Bounds from closed walks for the Hubbard model on the tetragonal lattice at n = 1

Spin-½ electrons move on an infinite three-dimensional lattice. The bond vectors, in the lattice basis, are of two types:
  α (in the layers): (1,0,0), (0,1,0), with t = 1
  β (between layers): (0,0,1), with t = 0.8
Each site has six bonds.

  H = −Σ_bonds t T_ij + Σ_sites U d_i,

with T_ij = Σ_σ (c†_iσ c_jσ + h.c.), n_i = n_i↑ + n_i↓ and d_i = n_i↑ n_i↓. Here U = 1. There is n = 1 electron per site, and e is the ground-state energy per site. What do closed walks prove about e and ⟨d⟩?

Bounds are rounded outwards (lower ones down, upper ones up). Gaps come from the printed bounds, as does the percentage after “at least”, which is rounded down.

The Langer–Mattis bound. The lattice is bipartite, so averaging over particle–hole conjugation makes every ⟨n_iσ⟩ = ½. Then b_iσ = (2n_i,−σ − 1)c_iσ has {b, b†} = 1 and ⟨{c, b†}⟩ = 0, so c and b obey Pauli's principle as two orbitals would. Since d = (c†b + b†c)/4 + n_σ/2, H is quadratic in them apart from U/4 per site, and a level ε of the hopping matrix gives the block [[ε, 0.125], [0.125, 0]] for each spin. Filling the negative levels gives
  e ≥ 0.25 − avg √(ε² + 0.0625),
where avg is the mean over that matrix's spectrum. The Fermi sea in a staggered magnetic field ±Δ has ⟨d_i⟩ = ¼ − m_i², m_i being its staggered shift of ⟨n_i↑⟩. With |U|m² ≥ 2Δm − Δ²/|U|,
  e ≤ 0.25 + Δ² − avg √(ε² + Δ²).

The band is ε = −2 cos k₁ − 2 cos k₂ − 1.6 cos k₃. Let w count the walks of j steps to each site, weighted by the product of their t. Then Σw², averaged over the start, is M_2j = avg ε^2j.
  From the origin, by j:
    1: 1 on (−1,0,0), (0,−1,0), (0,1,0), (1,0,0); 0.8 on (0,0,−1), (0,0,1). Σw² = 5.28.
    2: 5.28 on (0,0,0); 2 on (−1,−1,0), (−1,1,0), (1,−1,0), (1,1,0); 1.6 on (−1,0,−1), (−1,0,1), (0,−1,−1), (0,−1,1), (0,1,−1), (0,1,1), (1,0,−1), (1,0,1); 1 on (−2,0,0), (0,−2,0), (0,2,0), (2,0,0); 0.64 on (0,0,−2), (0,0,2). Σw² = 69.1776.
    3: 12.84 on 4 sites; 11.136 on (0,0,−1), (0,0,1); 4.8 on 8 sites; 3 on 8 sites; 2.4 on 8 sites; 1.92 on 8 sites; 1 on 4 sites; 0.512 on (0,0,−3), (0,0,3). Σw² ≈ 1243.9.
    4: 69.1776 on (0,0,0); 39.36 on 4 sites; 34.944 on 8 sites; 23.68 on 4 sites; 16.9984 on (0,0,−2), (0,0,2); 9.6 on 16 sites; 7.68 on 8 sites; 6 on 4 sites; 4 on 8 sites; 3.84 on 8 sites; 3.2 on 8 sites; 2.048 on 8 sites; 1 on 4 sites; 0.4096 on (0,0,−4), (0,0,4). Σw² ≈ 26028.
Carried on to j = 6, this gives M_2 = 5.28, M_4 = 69.1776, M_6 ≈ 1243.9, M_8 ≈ 26028, M_10 ≈ 593960 and M_12 ≈ 14334000. Numbers marked ≈ are rounded from exact fractions, which the later steps use.

In x = ε², the square root has negative even derivatives and positive odd ones. So Gauss's quadrature overestimates its mean, and Radau's, with an extra node at x = 0, underestimates it.
  One Gauss node, at M_2: e ≥ 0.25 − √(5.28 + 0.0625) ≥ −2.0614.
  One Radau node, at M_4/M_2 = 3603/275 with weight M_2²/M_4 = 484/1201, and Δ = 0.3: 0.25 + 0.09 − (717/1201) × 0.3 − (484/1201)√(3603/275 + 0.09) gives e ≤ −1.3028.
More nodes are zeros of the orthogonal polynomials P_(j+1) = εP_j − a_j P_(j−1), with a_j = 5.28, 2151/275, ≈8.1732, ≈7.5529, ≈8.0000, ≈7.7905. An equation with ≈ has rounded coefficients, and the nodes solve the exact one. Each sum is of weight × square root, and its bound is certified from unrounded values.
  Gauss, to M_6: x² − 21.275x + 43.154 ≈ 0 at 2.27078 and 19.00423; 0.82017 × 1.52751 + 0.17983 × 4.36655 ≈ 2.03805, so e ≥ −1.7881.
  Radau, to M_8, Δ = 0.23: x² − 28.828x + 142.11 ≈ 0 at 6.31143 and 22.51648; 0.41571 × 0.23000 + 0.48603 × 2.52276 + 0.09826 × 4.75072 ≈ 1.78856, so e ≤ −1.4856.
  Gauss, to M_10: x³ − 36.828x² + 312.31x − 345.24 ≈ 0 at 1.29673, 10.73859 and 24.79264; 0.66628 × 1.16586 + 0.27450 × 3.28650 + 0.05922 × 4.98549 ≈ 1.97417, so e ≥ −1.7242.
  Radau, to M_12, Δ = 0.19: x³ − 44.618x² + 536.9x − 1452.4 ≈ 0 at 3.80651, 14.50185 and 26.31010; 0.31689 × 0.19000 + 0.47501 × 1.96026 + 0.16965 × 3.81287 + 0.03845 × 5.13285 ≈ 1.83556, so e ≤ −1.5494.
Walks of 16 steps give −1.6986 ≤ e ≤ −1.5788, and of 24 steps give −1.6790 ≤ e ≤ −1.6044, and of 32 steps give −1.6721 ≤ e ≤ −1.6149, in <0.1 s. By Radau's rule the lower formula is at most −1.6606.

Anderson's bound instead spreads one cell of H − μN over equivalent terms of an operator h on the sites 011 101 110 111 121 211, numbered from 1, and takes its lowest level over all particle numbers. Sites are named by position, so 100 is the site at (1,0,0). The best weights, at μ = 0.5, round to
  h = −2(T_14 + T_24 + T_45 + T_46)/4 − 0.8 T_34 + d_4 − 0.5 n_4.
With 0, 1, 2, … electrons the lowest levels are about 0.00, −1.55, −2.823, −2.823, −2.823, −2.823, −2.823, −2.823, −2.823, −2.823, −2.823, −1.55, 0.00. The proved minimum gives e ≥ −2.8235 + 0.5 = −2.3235.
Below, U varies, and the best bounds' gap is relative to |upper bound|.
U | Langer–Mattis | cluster | upper bound | gap
0.25 | −1.8332 | −2.4996 | −1.7966 | 2.0%
0.5 | −1.7761 | −2.4393 | −1.7358 | 2.3%
1 | −1.6721 | −2.3235 | −1.6149 | 3.5%
2 | −1.4975 | −2.1096 | −1.3800 | 8.5%
4 | −1.2362 | −1.7496 | −0.9938 | 24%
The cluster is better in no row. At large U the two formulas tend to −10.56/|U| and −5.28/|U|.

At U = 1, a Hartree–Fock state with no appreciable local spins and about equal densities on all sites improves the upper bound to −1.6290, so at least 24% of the gap between the two 32-step bounds lies on the upper side. Thus −1.6721 ≤ e ≤ −1.6290. The lower bound comes from walks of 32 steps, by a separate certificate that is not shown. Since e is concave in U with slope ⟨d⟩, the chord to U = 2 gives ⟨d⟩ ≥ (−1.4975 + 1.6290)/1 ≥ 0.131, and that to U = 0 gives ⟨d⟩ ≤ (−1.6290 + 1.8939)/1 ≤ 0.265, no better than the obvious ¼. The bound −1.8939 at U = 0 is from the same Gauss rule. Uncertified, the 32-step lower bound's slope is 0.195, and the best trial state has 0.250.